Grand potential of free fermions on the Union Jack lattice with two types of bond at T = 1/2

The infinite Union Jack lattice has sites A and B in each cell (r₁,r₂). With a bare letter meaning cell 0, the bonds of type 1 are the translates of A–B, A–B(−1,0), A–B(0,−1) and A–B(−1,−1); those of type 2 are the translates of A–A(1,0) and A–A(0,1). Spinless fermions hop with the one-particle matrix h, whose elements are −2 on type 1 and −1 on type 2, with site energies −1 measured from the chemical potential. With Boltzmann's constant 1, bound W = −1/2 − T ln 2 − Ω, where Ω is the grand potential per site.

Bounds are rounded outwards (lower ones down, upper ones up), and the gaps between them come from the printed numbers. The factor by which the site weights grow is rounded up to a multiple of 1/2.

Over h's eigenvalues ε, Ω = ⟨ε⟩/2 − T⟨ln 2cosh(ε/2T)⟩. So W is the mean of g(x) = (1/2) ln cosh(√x) over the spectrum of x = h². As a sum of T ln(1 + x/ν²) over Matsubara frequencies ν, g has derivatives of alternating sign. The absolute entries of h map the site weights (5, 4) to (57, 44), at most 23/2 times as much, so x ≤ 529/4.

Summing the squares in a row of hᵏ gives the diagonal of h²ᵏ.
At A, h²: 4×2² + 5×1² = 21; h⁴: 21² + 4×10² + 4×8² + 4×6² + 8×2² + 4×1² = 1277; h⁶: 125² + 4×102² + 4×84² + 4×50² + 8×36² + 4×19² + 4×12² + 8×11² + 8×2² + 4×1² = 108857; h⁸: 1277² + 4×880² + 4×788² + 4×612² + 8×364² + 4×278² + 8×180² + 4×156² + 8×64² + 4×46² + 4×28² + 8×22² + 8×16² + 8×2² + 4×1² = 10486253.
At B, h²: 4×2² + 1² = 17; h⁴: 17² + 8×8² + 4×4² + 8×2² = 897; h⁶: 4×102² + 81² + 4×48² + 8×36² + 4×28² + 4×12² + 4×8² + 8×4² + 8×2² = 71889; h⁸: 897² + 4×788² + 4×600² + 4×400² + 8×364² + 4×160² + 4×156² + 8×104² + 8×64² + 4×24² + 8×22² + 4×8² + 8×4² + 8×2² = 6753985.

For k = 0, 1, …, the moments mₖ = ⟨xᵏ⟩ begin 1, 19, 1087, 90373, 8620119, 878340369, 93095801785, 10135137386183. The means of (529/4 − x)xᵏ begin 453/4, 5703/4, 213531/4, 13326841/4, 1046681475/4, 92258848061/4.

A Gauss, Radau or Lobatto rule replaces the spectrum by a few weighted nodes with the same moments up to order K, fixing none, one or both ends of x's range as nodes. The others are the roots of a polynomial that is orthogonal under the weight which vanishes at those ends. The rule integrates a Hermite interpolant of g, whose remainder has one sign, so rules with a node at 0 give lower bounds and the others upper bounds.
K = 1: Lobatto gives (453/529) g(0) + (76/529) g(529/4), so W ≥ 0.776.
   Gauss gives g(19), so W ≤ 1.833.
K = 2: Radau gives (726/1087) g(0) + (361/1087) g(1087/19), so W ≥ 1.140.
   Radau gives 0.9464 g(1901/151) + 0.05357 g(529/4) ≈ 1.3514 + 0.2895, so W ≤ 1.641.
K = 3: Lobatto gives 0.5684 g(0) + 0.40164 g(37.442) + 0.02996 g(529/4) ≈ 0 + 1.0896 + 0.1619, so W ≥ 1.251.
   Gauss, from the roots of 121x² − 11620x + 89253, gives 0.8664 g(8.419) + 0.1336 g(87.61) ≈ 0.958 + 0.579, so W ≤ 1.537.
K = 4: Radau, from the roots of 267759x² − 32773405x + 601395112, gives 0.4485 g(0) + 0.46617 g(22.478) + 0.08528 g(99.92) ≈ 0 + 0.9435 + 0.3967, so W ≥ 1.340.
   Radau, from the roots of x² − 75.061x + 473.60, gives 0.82056 g(6.9537) + 0.16271 g(68.107) + 0.016729 g(529/4) ≈ 0.79962 + 0.61501 + 0.09039, so W ≤ 1.506.

Gaps are relative to the last row's midpoint, W ≈ 1.44, and some odd K are skipped.
K | W ≥ | W ≤ | gap/W
5 | 1.371 | 1.478 | 7.4%
6 | 1.397 | 1.466 | 4.8%
7 | 1.408 | 1.455 | 3.3%
8 | 1.419 | 1.450 | 2.2%
10 | 1.429 | 1.444 | 1.0%
12 | 1.4334 | 1.4403 | 0.48%
14 | 1.4352 | 1.4387 | 0.24%
16 | 1.4362 | 1.4380 | 0.13%
18 | 1.43667 | 1.43756 | 0.062%
20 | 1.43691 | 1.43737 | 0.032%
These rules and 20 exact moments took 0.2 s. The high-temperature series begins 19/4 − 1087/24 + 90373/90 − 16282447/560 ≈ −28112, with growing terms. Over a range of T, K = 8 gives:
T | W ≥ | W ≤
2 | 0.854273 | 0.854326
1 | 1.1825 | 1.1865
1/2 | 1.419 | 1.450
1/4 | 1.548 | 1.616
1/8 | 1.613 | 1.702

Now reverse the hopping's sign on the bonds A–B and A–B(−1,−1) and their translates.
At A, h²: 4×2² + 5×1² = 21; h⁴: 21² + 8×6² + 8×2² + 4×1² = 765; h⁶: 4×78² + 4×36² + 8×24² + 4×14² + 4×13² + 4×12² + 8×11² + 3² + 8×2² + 4×1² = 37177.
At B, h²: 4×2² + 1² = 17; h⁴: 17² + 4×8² + 4×4² + 8×2² = 641; h⁶: 4×78² + 8×24² + 17² + 4×12² + 4×8² + 12×4² + 8×2² = 30289.
The moments become 1, 19, 703, 33733, 1903703, 119478609, …, first differing at m₂. With the same K for both models, it takes K = 5 to prove that this lowers Ω, by W ≥ 1.509 against the old bound, W ≤ 1.478.